Gap at charge neutrality of a Dirac cone in a rectangular superlattice with plane group pg

In the infinite plane, H = σ·p + U + mσz with p = −i∇ and

U = 0.3 C₂
m = 0.5 + 0.2 C₁ − 0.1 C₃
C₁ = cos x
C₂ = sin x sin y
C₃ = sin 2y

The coordinates are the phases of the reciprocal basis vectors b₁ and b₂, the second anticlockwise of the first, and energies are in units of ħ|b₁| times the cone's velocity. Reciprocal vectors G = (h, j) have integer entries, and |G|² = h² + 0.5j². Number the bands in order as …, −1, 1, …, continuing from the bare cones. Bound Δ = min E₁(k) − max E₋₁(k). Γ is the point k = 0.

Bounds, including those on ‖W‖ and |k| below, are rounded outwards (lower ones down, upper ones up). Percentages and bounds on Δ come from the printed numbers.

Subdivision bounds the two entries of W = U + mσz: 0.08 ≤ 0.5 + 0.2 C₁ + 0.3 C₂ − 0.1 C₃ ≤ 0.92 and −0.92 ≤ −0.5 − 0.2 C₁ + 0.3 C₂ + 0.1 C₃ ≤ −0.08. So ‖W‖ ≤ 0.92.

H has no lowest level, so a truncated matrix A gives no bound by itself. In the window |E| < 0.78, and for |k| ≤ 0.613, an omitted wave keeps a margin d = |G| − 0.613 − 0.92 − 0.78. If every d is positive, the omitted block of H − E has an inverse between ±1/d, even while W is being switched on. So by the Schur complement, with N states kept, bands −1 and 1 lie between levels N/2 and N/2 + 1 of A − R and the same levels of A + R, where R = Σ W|p⟩⟨p|W/d over the omitted states. A bound counts only if it falls inside the window. Where a coarse search puts the edges:

states | least d | E₋₁ at (0, 0), in A | certified | E₁ at (0, 0), in A | certified
22 | (√3 − 0.613) − 1.7 ≈ −0.58 | −0.4647 | no bound | 0.4647 | no bound
46 | (√5.5 − 0.613) − 1.7 ≈ 0.03 | −0.4647 | [−0.4679, −0.4595] | 0.4647 | [0.4595, 0.4679]
94 | (√11 − 0.613) − 1.7 ≈ 1.00 | −0.46461 | [−0.46462, −0.46460] | 0.46461 | [0.46460, 0.46462]

In A, E₋₁ is too low with 22 or 46 states, and E₁ is too high with 22 or 46 states. The lattice's symmetries, with the spin turned to match and time reversed for each reflection, leave 1/2 of the zone, a quadrilateral with corners X = (1/2, 0), X′ = (−1/2, 0), S = (1/2, 1/2) and S′ = (−1/2, 1/2).

k | bare cones | E₋₁ | E₁
(0, 0) | 0, 0 | [−0.465, −0.464] | [0.464, 0.465]
(0, 1/2) | −0.35, 0.35 | [−0.577, −0.576] | [0.576, 0.577]
X | −0.50, 0.50 | [−0.589, −0.588] | [0.588, 0.589]
S | −0.61, 0.61 | [−0.677, −0.676] | [0.676, 0.677]

A is affine in k. On a triangle, the top Ritz value of A + R in the centre's states up to band −1 is convex, and so greatest at a corner. Six triangles give E₋₁ ≤ −0.426:

corners | top Ritz value there
(−1/4, 1/8), X′, S′ | −0.506, −0.569, −0.645
(0, 1/4), (−1/4, 1/8), S′ | −0.446, −0.510, −0.633
(0, 1/4), S, S′ | −0.485, −0.536, −0.536
(1/4, 1/8), S, (0, 1/4) | −0.510, −0.633, −0.446
X, X′, (0, 1/4) | −0.426, −0.426, −0.481
X, S, (1/4, 1/8) | −0.569, −0.645, −0.506

For E₁, add to A − R a large multiple of the projector on the centre's states up to band −1. By its rank, the least eigenvalue is still at most the level that bounds E₁. That is concave, and so least at a corner. Six triangles give E₁ ≥ 0.423:

corners | least eigenvalue there
(−1/4, 1/8), X′, S′ | 0.505, 0.568, 0.644
(0, 1/4), (−1/4, 1/8), S′ | 0.446, 0.510, 0.632
(0, 1/4), S, S′ | 0.485, 0.533, 0.533
(1/4, 1/8), S, (0, 1/4) | 0.510, 0.632, 0.446
X, X′, (0, 1/4) | 0.424, 0.423, 0.481
X, S, (1/4, 1/8) | 0.568, 0.644, 0.505

Conversely, E₋₁ ≥ −0.4646132 at Γ and E₁ ≤ 0.4646132 there too, so Δ ≤ 0.9292264. The slack is the distance to that, as a share of its size. Now bisect the worst cell repeatedly, each half keeping its parent's bound if that is better.

triangles | max E₋₁ ≤ | min E₁ ≥ | Δ ≥ | slack | time
6 + 6 | −0.426 | 0.423 | 0.849 | 8.6% | 0.2 s
24 + 24 | −0.457 | 0.457 | 0.914 | 1.6% | 0.9 s
100 + 100 | −0.4646087 | 0.4646087 | 0.9292174 | 0.00097% | 3.9 s

So 0.9292174 ≤ Δ ≤ 0.9292264. Discarding the cells whose bounds rule them out puts the maximum within 0.0042 of Γ and the minimum within 0.0042 of Γ, up to symmetry.